The quadrupole polarizability of a Coulomb well with a repulsive 1/r² core, in three dimensions

One particle moves in the 3D continuum with H = −½∇² + V and V = 6/r² − 4/r. The positive function ψ = r³ exp(−r) solves Hψ = Eψ with E = −1/2, and so is the ground state. For W = r² P₂(cos θ), bound α = 2⟨Wψ|(H − E)⁻¹|Wψ⟩/⟨ψ|ψ⟩ from both sides, using only averages in ψ. Bounds are rounded outwards. Widths are taken from the printed bounds; other table entries, intermediate steps and diagnostics use unrounded values.

As an exception, percentages come from the printed numbers.

The density ψ² has ⟨r²⟩ = 45/2, ⟨r³⟩ = 495/4, ⟨r⁴⟩ = 1485/2, ⟨r⁵⟩ = 19305/4 and ⟨r⁶⟩ = 135135/4. With u = rψ′/ψ, ⟨u²r²⟩ = 405/2, ⟨u²r³⟩ = 1485 and ⟨u²r⁴⟩ = 46035/4, and by parts ⟨2urᵏ⟩ = −(k + 3)⟨rᵏ⟩. The angular factor Y = P₂(cos θ) has mean square 1/5, and −r²∇²Y = 6Y.

For a trial response Fψ, the energy above E is ½⟨|∇F|²⟩, so Hylleraas's principle reads α ≥ ⟨4FW − |∇F|²⟩. With F = f(r)Y this is (1/5)⟨4fr² − f′² − 6f²/r²⟩. The best multiple of r² gives Kirkwood's α ≥ (1/5)×1485²/225 = 9801/5 ≈ 1960. Adding r³ gives the matrix [225, 1485; 1485, 22275/2] and source v = (1485, 19305/2), so f = 22r²/3 − r³/9 and α ≥ (1/5)×(19635/2) = 3927/2 = 1963.5.

From above, take any flow J that carries the induced charge, −∇·(ψ²J) = 2ψ²W. Then ⟨4FW − |∇F|²⟩ = ⟨|J|² − |J − ∇F|²⟩, so α ≤ ⟨|J|²⟩ (Thomson's principle), with no need for a gap. For J = aY r̂ + br∇Y, any a(r) fixes 6b = 2r³ + ra′ + (2 + 2u)a, and α ≤ (1/5)⟨a² + 6b²⟩. A purely angular flow gives α ≤ (2/15)⟨r⁶⟩ = 9009/2 ≈ 4505. For a = cr, the bound is (1/30)[135135 − 2×5940c + Bc²], with B = 4×(405/2) − 15×(45/2) = 945/2. At c = 88/7 it is α ≤ 28215/14 ≈ 2016. Two terms have B = [945/2, 2970; 2970, 20790] and the source 4v, so a = 44r/5 + 3r²/5 and α ≤ 19899/10 = 1989.9.

With n terms on each side (powers 2, 3, 1, 4, … in f, and one lower in a):
n | ms | α ≥ | α ≤ | width/α
1 | 0.5 | 1960 | 2016 | 2.8%
2 | 1 | 1963 | 1990 | 1.4%
3 | 3 | 1986.128 | 1986.188 | 0.0030%
4 | 5 | 1986.166 | 1986.185 | 0.00096%
6 | 8 | 1986.1804 | 1986.1829 | 0.00013%
8 | 17 | 1986.18221 | 1986.18271 | 2.5×10⁻⁵%
12 | 40 | 1986.182629 | 1986.182671 | 2.1×10⁻⁶%

Before rounding, the width is exactly ⟨|J − ∇F|²⟩. The flow accounts for 53% of it at n = 1 and 14% at n = 2. Kirkwood's value, 9801/5, is 1.3% too low. Read backwards with the last row, Unsöld's α ≤ 2⟨W²⟩/Δ limits the gap Δ from E to this channel's spectrum to at most 0.1496. The continuum is 1/2 above E, so the channel holds a bound state.